Density-matrix bounds for fluorocyclobutadiene (C₄H₃F) as the C4–F bond stretches, (8e, 8o)

The model geometry is planar Cs, with these bond lengths in Å: C1–C2 1.33; C1–C4 1.55; C2–C3 1.56; C3–C4 1.32; C4–F 1.33; C1–H1 1.07; C2–H2 1.07; C3–H3 1.07. Angles: C4–C1–C2 88°, F–C4–C1 132°, H1–C1–C2 137°, H2–C2–C1 136°, H3–C3–C2 135°. From there C4–F is set to r = 1.1, 1.33, 1.6, 1.9, 2.3, 2.7 and 3.3 Å, the pieces moving rigidly. At each point H is the Coulomb Hamiltonian of 8 electrons in the 8 natural orbitals of a ¹A′ CASSCF/6-31G solution, with 14 inner orbitals (13 a′, 1 a″) kept full. This finite model is defined by its integrals in double precision, and its lower bounds say nothing about the continuum.

Orbitals at 1.33 Å (Cs labels; main atomic weights):
1 (a′): σ(C1–H1); H1 1s 43%, C1 2p 38%
2 (a′): σ(C4–F); F 2p 71%, C4 2p 20%
3 (a″): π(C–C); C3 2p 28%, C4 2p 27%, C2 2p 23%
4 (a″): mixed π; C1 2p 28%, C2 2p 26%, C3 2p 24%
5 (a″): mixed π; C2 2p 29%, C1 2p 26%, C4 2p 22%
6 (a″): π*(C–C); C4 2p 28%, C3 2p 27%, C1 2p 23%
7 (a′): σ*(C4–F); C4 2p 37%, F 2p 22%, C4 2s 20%, non-valence 10%
8 (a′): σ*(C1–H1); H1 1s 54%, C1 2p 21%

E(r) is H's lowest singlet eigenvalue, in millihartree (mEh) from −252.393 hartree. The correlation energy will mean its depth below the restricted Hartree–Fock solution of H that is reached from Φ, the closed-shell determinant of these orbitals with most weight in that state. How do the lower bounds hold up along this path, and do MP2 or coupled cluster fall below them?

Energy bounds are rounded outwards (lower ones down, upper ones up), and MP2, CCSD and CCSD(T) energies towards E. The bounds' gaps, and the percentages that follow, come from the printed numbers.

⟨H⟩ is linear in the one- and two-electron density matrices (the moments), so its minimum under conditions that every state obeys is a lower bound, here certified in interval arithmetic. The minimizing moments are called the optimum. With annihilators a, occupations n = a†a and their total N, ⟨B†B⟩ ≥ 0 for any linear combination B of monomials aa (D), a†a† (Q) or a†a (G). For aaa (T1) or a†aa (T2), the three-electron terms cancel in ⟨B†B + BB†⟩ ≥ 0. The moments are spin-invariant, and obey the sum rules ⟨X(N − 8)⟩ = ⟨XS_z⟩ = 0 for X = 1 or a†a.

Full CI gives the trial state Ψ (¹A′), which is numerically exact, so the gaps below are the lower bounds' own slack.
r | natural occupations | weight of Φ | correlation energy | E ≤
1.1 Å | 1.99 1.98 1.92 1.84 0.16 0.08 0.02 0.01 | 0.87 | 102 | −18.814
1.33 Å | 1.98 1.98 1.92 1.82 0.18 0.08 0.02 0.02 | 0.85 | 117 | −117.271
1.6 Å | 1.98 1.94 1.91 1.81 0.19 0.09 0.06 0.02 | 0.83 | 135 | −100.351
1.9 Å | 1.98 1.91 1.85 1.81 0.19 0.15 0.09 0.02 | 0.79 | 160 | −53.737
2.3 Å | 1.98 1.91 1.80 1.62 0.38 0.20 0.09 0.02 | 0.69 | 207 | −8.611
2.7 Å | 1.98 1.91 1.79 1.36 0.64 0.21 0.09 0.02 | 0.57 | 264 | 10.830
3.3 Å | 1.98 1.91 1.78 1.13 0.87 0.22 0.09 0.02 | 0.46 | 332 | 18.219

Lower bounds, with each gap as a share of the correlation energy:
r | DQ | DQG | DQG+T1 | DQG+T1+T2
1.1 Å | −146.7 (125%) | −23.74 (4.8%) | −19.516 (0.69%) | −18.847 (0.032%)
1.33 Å | −592 (406%) | −123.34 (5.2%) | −118.298 (0.88%) | −117.329 (0.050%)
1.6 Å | −821 (534%) | −107.77 (5.5%) | −101.884 (1.1%) | −100.472 (0.090%)
1.9 Å | −859 (503%) | −62.71 (5.6%) | −55.79 (1.3%) | −53.962 (0.14%)
2.3 Å | −828 (396%) | −19.43 (5.2%) | −11.35 (1.3%) | −8.908 (0.14%)
2.7 Å | −788 (303%) | −0.24 (4.2%) | 7.92 (1.1%) | 10.528 (0.11%)
3.3 Å | −747 (230%) | 7.73 (3.2%) | 15.53 (0.81%) | 17.938 (0.085%)
mean seconds | 0.1 | 0.2 | 0.5 | 4.2

Next is the DQG optimum, uncertified. An eigenvalue is the least value of a condition's mean square over B with coefficients of norm 1 (– if above −10⁻⁵).
r | DQG gap | largest difference from Ψ's occupations | T1 eigenvalue | T2 eigenvalue | gap closed by T1
1.1 Å | 4.926 | 0.017 | −0.0060 | −0.0087 | 86%
1.33 Å | 6.069 | 0.021 | −0.0068 | −0.0096 | 83%
1.6 Å | 7.419 | 0.027 | −0.0092 | −0.014 | 79%
1.9 Å | 8.973 | 0.037 | −0.015 | −0.022 | 77%
2.3 Å | 10.819 | 0.052 | −0.023 | −0.036 | 75%
2.7 Å | 11.07 | 0.056 | −0.027 | −0.047 | 74%
3.3 Å | 10.489 | 0.047 | −0.028 | −0.049 | 74%

At 1.33 Å, Ψ has the leading weights |22220000⟩ 0.853, |22202000⟩ 0.051, |22111100⟩ 0.047 (digits are occupations of that point's natural orbitals, in order). The DQG optimum violates T1, for example on orbitals 3 [π(C–C)], 4 [mixed π] and 6 [π*(C–C)]. For B = a₆↑a₄↑a₃↑ (braces are anticommutators), {B†, B} = n₃↑n₄↑n₆↑ + (1−n₃↑)(1−n₄↑)(1−n₆↑) = 1 − n₃↑ − n₄↑ − n₆↑ + n₃↑n₄↑ + n₃↑n₆↑ + n₄↑n₆↑ has the rounded mean 0.000 in Ψ, but −0.004 in that optimum. Alone, this inequality gives E ≥ −123.07, closing 4.4% of the gap.

That optimum also violates T2, for example on orbitals 3 [π(C–C)], 4, 5 [mixed π] and 6 [π*(C–C)]. Take B₁ = a†₅↓a₆↑a₃↑ and B₂ = a†₆↓a₆↑a₄↑.
rounded mean of | Ψ | DQG
{B₁†, B₁} = n₃↑(1−n₅↓)n₆↑ + (1−n₃↑)n₅↓(1−n₆↑) = n₅↓ − n₃↑n₅↓ + n₃↑n₆↑ − n₅↓n₆↑ | 0.020 | 0.013
{B₂†, B₂} = n₄↑n₆↑(1−n₆↓) + (1−n₄↑)(1−n₆↑)n₆↓ | 0.019 | 0.010
{B₁†, B₂} = −[n₆↑ + (1−n₆↑)]a†₃↑a†₆↓a₅↓a₄↑ = −a†₃↑a†₆↓a₅↓a₄↑ | −0.019 | −0.016
In the last column the cross term's size exceeds the Cauchy–Schwarz limit √(0.013×0.010) = 0.011. For B = B₁ + B₂, ⟨B†B + BB†⟩ = 0.013 + 0.010 − 2×0.016 = −0.009, against 0.001 in Ψ. Alone, this 2×2 block gives E ≥ −123.07, closing 4.4% of the gap.

At 2.7 Å, where the DQG gap is largest in mEh, Ψ has the leading weights |22220000⟩ 0.568, |22202000⟩ 0.261, |22020200⟩ 0.038. The DQG optimum violates T1, for example on orbitals 4 [σ(C4–F)], 5 [σ*(C4–F)] and 6 [mixed π]. For B = a₆↑a₅↑a₄↑, {B†, B} = n₄↑n₅↑n₆↑ + (1−n₄↑)(1−n₅↑)(1−n₆↑) = 1 − n₄↑ − n₅↑ − n₆↑ + n₄↑n₅↑ + n₄↑n₆↑ + n₅↑n₆↑ has the mean 0.002 in Ψ, but −0.012 in that optimum. Alone, this inequality gives E ≥ 0.47, closing 6.4% of the gap.

That optimum also violates T2, for example on orbitals 3 [mixed π], 4 [σ(C4–F)], 5 [σ*(C4–F)] and 6 [mixed π]. Take B₁ = a†₃↓a₆↑a₄↑ and B₂ = a†₄↓a₅↑a₄↑.
rounded mean of | Ψ | DQG
{B₁†, B₁} = (1−n₃↓)n₄↑n₆↑ + n₃↓(1−n₄↑)(1−n₆↑) = n₃↓ − n₃↓n₄↑ − n₃↓n₆↑ + n₄↑n₆↑ | 0.323 | 0.301
{B₂†, B₂} = n₄↑(1−n₄↓)n₅↑ + (1−n₄↑)n₄↓(1−n₅↑) | 0.020 | 0.008
{B₁†, B₂} = −[n₄↑ + (1−n₄↑)]a†₄↓a†₆↑a₅↑a₃↓ = −a†₄↓a†₆↑a₅↑a₃↓ | −0.066 | −0.100
In the last column the cross term's size exceeds the Cauchy–Schwarz limit √(0.301×0.008) = 0.049. For B = B₁ + 3B₂, ⟨B†B + BB†⟩ = 0.301 + 9×0.008 − 6×0.100 = −0.227, against 0.107 in Ψ. Alone, this 2×2 block gives E ≥ 0.27, closing 4.6% of the gap.

At 3.3 Å, Ψ has the leading weights |22220000⟩ 0.465, |22202000⟩ 0.357, |22020200⟩ 0.032. The DQG optimum violates T1, for example on orbitals 4 [σ(C4–F)], 5 [σ*(C4–F)] and 6 [mixed π]. For B = a₆↑a₅↑a₄↑, {B†, B} = n₄↑n₅↑n₆↑ + (1−n₄↑)(1−n₅↑)(1−n₆↑) = 1 − n₄↑ − n₅↑ − n₆↑ + n₄↑n₅↑ + n₄↑n₆↑ + n₅↑n₆↑ has the mean 0.002 in Ψ, but −0.012 in that optimum. Alone, this inequality, the better of two tried, gives E ≥ 8.47, closing 7.1% of the gap.

MP2, CCSD (iterated from the CISD amplitudes) and CCSD(T) are floating-point values for the same H, on the restricted Hartree–Fock solution that Φ relaxes to. A value below a lower bound is marked with the first rung that shows it. A ? means that the printed bounds do not decide. Unmarked values lie above E.
r | HOMO–LUMO gap (hartree) | MP2 | CCSD | CCSD(T)
1.1 Å | 0.42 | 23.3 | −18.696 | −18.808
1.33 Å | 0.42 | −68.8 | −117.219 | −117.300 ?
1.6 Å | 0.42 | −44.0 | −100.303 | −100.434 ?
1.9 Å | 0.42 | 15.1 | −53.738 ? | −54.02 < DQG+T1+T2
2.3 Å | 0.36 | 84.5 | −9.25 < DQG+T1+T2 | −10.14 < DQG+T1+T2
2.7 Å | 0.29 | 125.9 | 8.4 < DQG+T1+T2 | 6.1 < DQG+T1
3.3 Å | 0.22 | 129.8 | 13.0 < DQG+T1 | 7.7 < DQG
CCSD(T) is below this H's exact energy at 1.9 Å, 2.3 Å, 2.7 Å and 3.3 Å, at 3.3 Å by at least 17.938 − 7.7 = 10.238 mEh (3.1% of the correlation energy). CCSD is below this H's exact energy at 2.3 Å, 2.7 Å and 3.3 Å, at 3.3 Å by at least 17.938 − 13.0 = 4.938 mEh (1.5% of the correlation energy).

One point's lower bound and another's upper bound enclose E(3.3 Å) − E(1.33 Å), which the trial energies put at 135.49.
conditions | at least | at most | width over that
DQG | 7.73 − (−117.271) = 125.001 | 18.219 − (−123.34) = 141.559 | 12%
DQG+T1 | 15.53 − (−117.271) = 132.801 | 18.219 − (−118.298) = 136.517 | 2.7%
DQG+T1+T2 | 17.938 − (−117.271) = 135.209 | 18.219 − (−117.329) = 135.548 | 0.25%
DQG proves that 1.33 Å is the lowest of these points in this orbital space, whereas DQ cannot rule out 1.1 Å, 1.6 Å, 1.9 Å, 2.3 Å, 2.7 Å or 3.3 Å.